The band edge of a layered potential

(a) A particle on the line has H = −d²/dx² + V (ħ²/2m = 1). V is periodic, and each period has layers of widths w = (1, 1/4, 1/4, 1) and heights h = (0, 16, 8, 4). Enclose the bottom E₀ of the spectrum.
(b) As in (a), with h = (0, 16, 8, 6).
(c) As in (a), with h = (0, 16, 8, 10).

Bounds are rounded outwards (lower ones down, upper ones up), the free gap is rounded down, and the rank-one test's sum is rounded up. Percentages come from the rounded numbers as printed.

(a) The bottom belongs to a periodic function, and H ≥ V + W′ − W² for any W. The mean of V is μ = (4 + 2 + 4)/(5/2) = 4, an upper bound. With W′ = μ − V, W passes the interfaces at 0, 4, 1, 0, 0 plus a constant, so centring it gives E₀ ≥ 4 − 2² = 0, no better than min V.

On one period −d²/dx² ≥ Δ(1 − |1⟩⟨1|), with Δ ≤ 4π²/(Σw)², the free gap, and |1⟩ the normalized constant. By Cauchy–Schwarz, H ≥ E if E < Δ and Σw/(h + Δ − E) ≤ Σw/Δ. Here 16π²/25 > 25/4 = Δ, and E = 17/8 passes the rank-one test: 8/33 + 2/161 + 2/97 + 8/65 ≤ 0.3986 ≤ 2/5. So E₀ ≥ 17/8 > 2.12.

For an upper bound let g be periodic with mean zero and g″ = V − μ, so that ∫Vg = −∫g′². At depth t in each layer, the first-order correction is
  g = 1/2 + 11t/10 − 2t²: ∫g′² = 643/300, ∫g² = 71/300
  g = −2/5 − 29t/10 + 6t²: ∫g′² = 271/400, ∫g² = 4007/38400
  g = −3/4 + t/10 + 2t²: ∫g′² = 133/1200, ∫g² = 4667/38400
  g = 11t/10 − 3/5: ∫g′² = 121/100, ∫g² = 31/300
In all ∫g′² = 497/120, ∫g² = 2173/3840 and ∫(V − μ)g² = 19/24. So 1 + (2/3)g gives E₀ ≤ 4 + (−497/135 + 19/54)/(5/2 + 2173/8640) = 66324/23773 < 2.79.

So 2.12 ≤ E₀ ≤ 2.79, a gap of 51% of the depth below V's mean (1.31). Numerically (uncertified) E₀ ≈ 2.691. On the same scale the lower bounds 0.00 and 2.12 miss it by 205% and 44%, and the upper bounds 4.00 and 2.79 by 100% and 7.6%.

(b) The mean of V is μ = (4 + 2 + 6)/(5/2) = 24/5, an upper bound. With W′ = μ − V, W passes the interfaces at 0, 24/5, 2, 6/5, 0 plus a constant, so centring it gives E₀ ≥ 24/5 − (12/5)² = −24/25 = −0.96, no better than min V.

Here 16π²/25 > 25/4 = Δ, and E = 7/3 passes the rank-one test: 12/47 + 3/239 + 3/143 + 12/119 ≤ 0.39 ≤ 2/5. So E₀ ≥ 7/3 > 2.33.

At depth t in each layer, the first-order correction is
  g = 9/20 + 17t/10 − 12t²/5: ∫g′² = 241/100, ∫g² = 1937/6000
  g = −1/4 − 31t/10 + 28t²/5: ∫g′² = 1063/1200, ∫g² = 287/4000
  g = −27/40 − 3t/10 + 8t²/5: ∫g′² = 19/1200, ∫g² = 3691/32000
  g = −13/20 + t/2 + 3t²/5: ∫g′² = 133/100, ∫g² = 857/6000
In all ∫g′² = 557/120, ∫g² = 12533/19200 and ∫(V − μ)g² = −411/2000. So 1 + g gives E₀ ≤ 24/5 + (−557/120 − 411/2000)/(5/2 + 12533/19200) < 3.27.

So 2.33 ≤ E₀ ≤ 3.27, a gap of 56% of the depth below V's mean (1.67). Numerically (uncertified) E₀ ≈ 3.130. On the same scale the lower bounds −0.96 and 2.33 miss it by 245% and 48%, and the upper bounds 4.80 and 3.27 by 100% and 8.4%.

(c) The mean of V is μ = (4 + 2 + 10)/(5/2) = 32/5, an upper bound. With W′ = μ − V, W passes the interfaces at 0, 32/5, 4, 18/5, 0 plus a constant, so centring it gives E₀ ≥ 32/5 − (16/5)² = −96/25 = −3.84, no better than min V.

Here 16π²/25 > 25/4 = Δ, and E = 8/3 passes the rank-one test: 12/43 + 3/235 + 3/139 + 12/163 ≤ 0.388 ≤ 2/5. So E₀ ≥ 8/3 > 2.66.

At depth t in each layer, the first-order correction is
  g = 7/20 + 29t/10 − 16t²/5: ∫g′² = 1051/300, ∫g² = 3613/6000
  g = 1/20 − 7t/2 + 24t²/5: ∫g′² = 577/400, ∫g² = 2657/96000
  g = −21/40 − 11t/10 + 4t²/5: ∫g′² = 247/1200, ∫g² = 79/750
  g = −3/4 − 7t/10 + 9t²/5: ∫g′² = 229/100, ∫g² = 2213/6000
In all ∫g′² = 893/120, ∫g² = 21197/19200 and ∫(V − μ)g² = −12551/6000. So 1 + g gives E₀ ≤ 32/5 + (−893/120 − 12551/6000)/(5/2 + 21197/19200) < 3.76.

So 2.66 ≤ E₀ ≤ 3.76, a gap of 40% of the depth below V's mean (2.72). Numerically (uncertified) E₀ ≈ 3.684. On the same scale the lower bounds −3.84 and 2.66 miss it by 277% and 38%, and the upper bounds 6.40 and 3.76 by 100% and 2.8%.